Matching powers in a factorization for a quartic potential in four dimensions

(a) A particle in four dimensions has H = −∇² + V with V = 4r⁴ − 2r³ + 5r²/4 − 22r (ħ²/2m = 1). E₀ is its lowest energy with angular momentum ℓ = 3. Choose the factorization so as to cancel as much of V as possible. Does it give E₀ exactly?
(b) As in (a), with V = 4r⁴ − 6r³ + 13r²/4 − 22r.
(c) As in (a), with V = 4r⁴ − 12r³ + 10r² − 22r.

Bounds are rounded outwards (lower ones down, upper ones up). Gaps and percentages come from the rounded numbers as printed.

(a) Writing ψ = r³Yf(r), with Y a spherical harmonic, makes f a radial function in 10 dimensions, with ∇²f = f″ + 9f′/r and weight r⁹.

For real W(r), integrating ‖f′ + Wf‖² by parts gives H = A†A + U, with A = d/dr + W and U = V + div W − W², where div W = W′ + 9W/r (it is enough to treat f that vanish near r = 0). As A†A ≥ 0, E₀ ≥ inf U, and a number lies under U if the difference can be written with no negative term. Take W = ar² + br, and cancel the coefficients in U of
  r⁴: 4 − a² = 0, take a = 2
  r³: −2ab − 2 = −4b − 2 = 0, so b = −1/2

With W = 2r² − r/2,
  div W = 22r − 5 and W² = 4r⁴ − 2r³ + r²/4
  U = r² − 5
  U + 5 = r² ≥ 0
so E₀ ≥ −5, though not with equality, as U isn't constant.

It pays to cancel less. For W = 7r²/4,
  div W = 77r/4 and W² = 49r⁴/16
  U = 15r⁴/16 − 2r³ + 5r²/4 − 11r/4
  U + 27/8 = 15r⁴/16 − 2r³ + 5r²/4 − 11r/4 + 27/8 = (r − 3/2)²(15r²/16 + 13r/16 + 283/192) + (5/48)(r − 3/4)² ≥ 0
so E₀ ≥ −27/8 > −3.38.

Upper bound. The mean energy of any trial state is at least E₀. The state f = e^(−a²r²/2) has ⟨rⁿ⁺²⟩/⟨rⁿ⟩ = (n + 10)/(2a²) and ⟨r⟩ = 315√π/(256a), and kinetic energy 5a². So ⟨H⟩ = 5a² + 120/a⁴ − 3465√π/(256a³) + 25/(4a²) − 3465√π/(128a), which has a minimum near a = 1.63, and a = 5/3 gives E₀ ≤ 125/9 + 1944/125 − 18711√π/6400 + 9/4 − 2079√π/128 < −2.27.

So −3.38 ≤ E₀ ≤ −2.27, a gap of 6.6% of the height above the bottom of the well (16.7). Numerically (uncertified) E₀ ≈ −3.014. On the same scale the lower bounds −5.00 and −3.38 miss it by 12% and 2.2%, and the upper by 4.5%.

(b) Take W = ar² + br, and cancel the coefficients in U of
  r⁴: 4 − a² = 0, take a = 2
  r³: −2ab − 6 = −4b − 6 = 0, so b = −3/2

With W = 2r² − 3r/2,
  div W = 22r − 15 and W² = 4r⁴ − 6r³ + 9r²/4
  U = r² − 15
  U + 15 = r² ≥ 0
so E₀ ≥ −15, though not with equality, as U isn't constant.

It pays to cancel less. For W = 5r²/4,
  div W = 55r/4 and W² = 25r⁴/16
  U = 39r⁴/16 − 6r³ + 13r²/4 − 33r/4
  U + 83/6 = 39r⁴/16 − 6r³ + 13r²/4 − 33r/4 + 83/6 = (39/16)(r² − 16r/13 − 5/6)² + (753/208)(r − 1378/753)² + 809/48192 ≥ 0
so E₀ ≥ −83/6 > −13.84.

Upper bound. The state f = e^(−a²r²/2) has ⟨rⁿ⁺²⟩/⟨rⁿ⟩ = (n + 10)/(2a²) and ⟨r⟩ = 315√π/(256a), and kinetic energy 5a². So ⟨H⟩ = 5a² + 120/a⁴ − 10395√π/(256a³) + 65/(4a²) − 3465√π/(128a), which has a minimum near a = 1.45, and a = 3/2 gives E₀ ≤ 45/4 + 640/27 − 385√π/32 + 65/9 − 1155√π/64 < −11.13.

So −13.84 ≤ E₀ ≤ −11.13, a gap of 20% of the height above the bottom of the well (13.3). Numerically (uncertified) E₀ ≈ −12.404. On the same scale the lower bounds −15.00 and −13.84 miss it by 20% and 11%, and the upper by 9.6%.

(c) Take W = ar² + br, and cancel the coefficients in U of
  r⁴: 4 − a² = 0, take a = 2
  r³: −2ab − 12 = −4b − 12 = 0, so b = −3

With W = 2r² − 3r,
  div W = 22r − 30 and W² = 4r⁴ − 12r³ + 9r²
  U = r² − 30
  U + 30 = r² ≥ 0
so E₀ ≥ −30, though not with equality, as U isn't constant.

It pays to cancel less. For W = 37r²/20 − 51r/20,
  div W = 407r/20 − 51/2 and W² = 1369r⁴/400 − 1887r³/200 + 2601r²/400
  U = 231r⁴/400 − 513r³/200 + 1399r²/400 − 33r/20 − 51/2
  U + 261/10 = (r − 2)²[(51/400)(r − 1)² + 9r²/20] + (1/25)(r − 3/2)² ≥ 0
so E₀ ≥ −261/10 = −26.1.

Upper bound. Take f = φ = r¹⁸ e^(−12r), so that f′/φ = 18/r − 12. Averaging over the normalized φ², ⟨rⁿ⁺¹⟩/⟨rⁿ⟩ = (n + 46)/24, so ⟨1/r²⟩ = 16/55, ⟨1/r⟩ = 8/15, ⟨r⟩ = 23/12, ⟨r²⟩ = 1081/288, ⟨r³⟩ = 1081/144 and ⟨r⁴⟩ = 52969/3456. Then
  kinetic = ⟨144 − 432/r + 324/r²⟩ = 144 − 1152/5 + 5184/55 = 432/55
  potential = ⟨4r⁴ − 12r³ + 10r² − 22r⟩ = 52969/864 − 1081/12 + 5405/144 − 253/6 = −28865/864
and E₀ ≤ 432/55 − 28865/864 < −25.55.

So −26.10 ≤ E₀ ≤ −25.55, a gap of 5.4% of the height above the bottom of the well (10.1). Numerically (uncertified) E₀ ≈ −25.934. On the same scale the lower bounds −30.00 and −26.10 miss it by 40% and 1.6%, and the upper by 3.8%.